Handy–Bessis bounds for the well 2 exp(4x) − 10 exp(2x) + 20 exp(x) − 4 exp(−x) + 0.1 exp(−3x)

A particle on the whole line has H = p² + V, with V = 2 exp(4x) − 10 exp(2x) + 20 exp(x) − 4 exp(−x) + 0.1 exp(−3x) and ħ = 2m = 1. Bound the lowest level, E₀.

Bounds, including derived ones, are rounded outwards (lower ones down, upper ones up). Widths and widening factors come from the printed numbers.

In z = eˣ the potential is 2z⁴ − 10z² + 20z − 4z⁻¹ + 0.1z⁻³, and a prime is d/dx = z d/dz. The lowest state has no node, so μₜ = ∫zᵗψ dx are the moments of a positive measure. For a test function h, (H − E)h = R with
  R = −h″ + (2z⁴ − 10z² + 20z − 4z⁻¹ + 0.1z⁻³ − E)h.
At E = E₀, ∫Rψ dx = 0. Taking h = zᵗ for any integer t gives
  2μₜ₊₄ − 10μₜ₊₂ + 20μₜ₊₁ − [t² + E]μₜ − 4μₜ₋₁ + 0.1μₜ₋₃ = 0
With μ₀ = 1, in terms of E, μ₁, μ₋₁, μ₂, μ₋₂, μ₃ and μ₋₃,
  μ₄ = 0.5E − 10μ₁ + 2μ₋₁ + 5μ₂ − 0.05μ₋₃
  μ₋₄ = −200 + 100μ₁ + 10μ₋₁ + 10Eμ₋₁ + 40μ₋₂ − 20μ₃
  μ₅ = 2 + 0.5μ₁ + 0.5Eμ₁ − 10μ₂ − 0.05μ₋₂ + 5μ₃
  μ₋₅ = 100 − 200μ₋₁ − 20μ₂ + 40μ₋₂ + 10Eμ₋₂ + 40μ₋₃

Their Hankel matrix must be positive, also when weighted by z. Where that fails, some h has R > 0, which the integral above forbids at E₀. At E = −3,
  h = 1000z² − 1600z + 900 − 65z⁻¹ − 10z⁻² + z⁻³
  h″ = 4000z² − 1600z − 65z⁻¹ − 40z⁻² + 9z⁻³
  R = 2000z⁶ − 3200z⁵ − 8200z⁴ + 35870z³ − 42020z² + 11452z + 7900 − 3840z⁻¹ + 130z⁻² + 124z⁻³ − 10.5z⁻⁴ − z⁻⁵ + 0.1z⁻⁶
R is positive for z > 0, with minimum 16 at z ≈ 0.251. As h > 0 too, the local energy E + R/h exceeds E, and E₀ > −3 (Barta).
At E = 2,
  h = 400z³ − 1000z² + 450z + 1220 − 1255z⁻¹ + 314z⁻² − 30z⁻³ + z⁻⁴
  h″ = 3600z³ − 4000z² + 450z − 1255z⁻¹ + 1256z⁻² − 270z⁻³ + 16z⁻⁴
  R = 800z⁷ − 2000z⁶ − 3100z⁵ + 20440z⁴ − 31410z³ + 1828z² + 39540z − 32438 + 5365z⁻¹ + 2571z⁻² − 784z⁻³ − 23.5z⁻⁴ + 27.4z⁻⁵ − 3z⁻⁶ + 0.1z⁻⁷
R is positive for z > 0, with minimum 34 at z ≈ 0.555. Here h changes sign at z ≈ 0.138 and 0.782. Kept only where h < 0, so that hR < 0, the test function is a trial state of energy below E, so E₀ < 2.
The table has the best bounds found as more moments are used, each with an exactly checked h. Diagonalization guides the search for E. The interval's width is relative to the first excitation energy, E₁ − E₀ ≈ 7.72.

moments | matrix size | E₀ | width | seconds
z⁻⁴ to z⁴ | 5 | ≥ −5.3 | — | 0.02
z⁻⁵ to z⁵ | 6 | ≥ −4.8 | — | 0.03
z⁻⁶ to z⁶ | 7 | ≥ −2.5 | — | 0.04
z⁻⁷ to z⁷ | 8 | [−2.5, 1.1] | 0.47 | 0.04
z⁻⁸ to z⁸ | 9 | [−1.11, 1.1] | 0.29 | 0.05
z⁻¹⁰ to z¹⁰ | 11 | [−0.84, −0.51] | 0.043 | 0.07
z⁻¹² to z¹² | 13 | [−0.70, −0.617] | 0.011 | 0.1
z⁻¹⁴ to z¹⁴ | 15 | [−0.645, −0.6379] | 9.2×10⁻⁴ | 0.2
z⁻¹⁶ to z¹⁶ | 17 | [−0.63954, −0.63878] | 9.8×10⁻⁵ | 0.3

With moments from z⁻¹⁰ to z¹⁰: leaving out the matrix weighted by z widens the interval to [−1.6, −0.20], by a factor of 4.2.

Let E* be the lowest level for V = 2 exp(4x) − 5 exp(2x) + 20 exp(x) − 4 exp(−x) + 0.1 exp(−3x). With test functions h,
  R = −h″ + (2z⁴ − 5z² + 20z − 4z⁻¹ + 0.1z⁻³ − E)h
  2μₜ₊₄ − 5μₜ₊₂ + 20μₜ₊₁ − [t² + E]μₜ − 4μₜ₋₁ + 0.1μₜ₋₃ = 0
  μ₄ = 0.5E − 10μ₁ + 2μ₋₁ + 2.5μ₂ − 0.05μ₋₃
  μ₋₄ = −200 + 50μ₁ + 10μ₋₁ + 10Eμ₋₁ + 40μ₋₂ − 20μ₃
  μ₅ = 2 + 0.5μ₁ + 0.5Eμ₁ − 10μ₂ − 0.05μ₋₂ + 2.5μ₃
At E = −3,
  h = 1000z² − 2000z + 1280 − 100z⁻¹ − 10z⁻² + z⁻³
  h″ = 4000z² − 2000z − 100z⁻¹ − 40z⁻² + 9z⁻³
  R = 2000z⁶ − 4000z⁵ − 2440z⁴ + 29800z³ − 47420z² + 18102z + 9890 − 5425z⁻¹ + 230z⁻² + 162z⁻³ − 14z⁻⁴ − z⁻⁵ + 0.1z⁻⁶
R is positive for z > 0, with minimum 53 at z ≈ 0.247. Also h > 0, so E* > −3.
At E = 3,
  h = 1000z³ − 3000z² + 2700z + 300 − 1140z⁻¹ + 310z⁻² − 30z⁻³ + z⁻⁴
  h″ = 9000z³ − 12000z² + 2700z − 1140z⁻¹ + 1240z⁻² − 270z⁻³ + 16z⁻⁴
  R = 2000z⁷ − 6000z⁶ + 400z⁵ + 35600z⁴ − 87780z³ + 70120z² + 12840z − 35948 + 9410z⁻¹ + 2055z⁻² − 830z⁻³ − 13z⁻⁴ + 27z⁻⁵ − 3z⁻⁶ + 0.1z⁻⁷
R is positive for z > 0, with minimum 50 at z ≈ 0.523. Here h changes sign at z ≈ 0.134 and 0.720, so E* < 3.
Moments from z⁻¹⁶ to z¹⁶ put E* in [−0.08981, −0.08923], and E* − E₀ in [0.54897, 0.55031].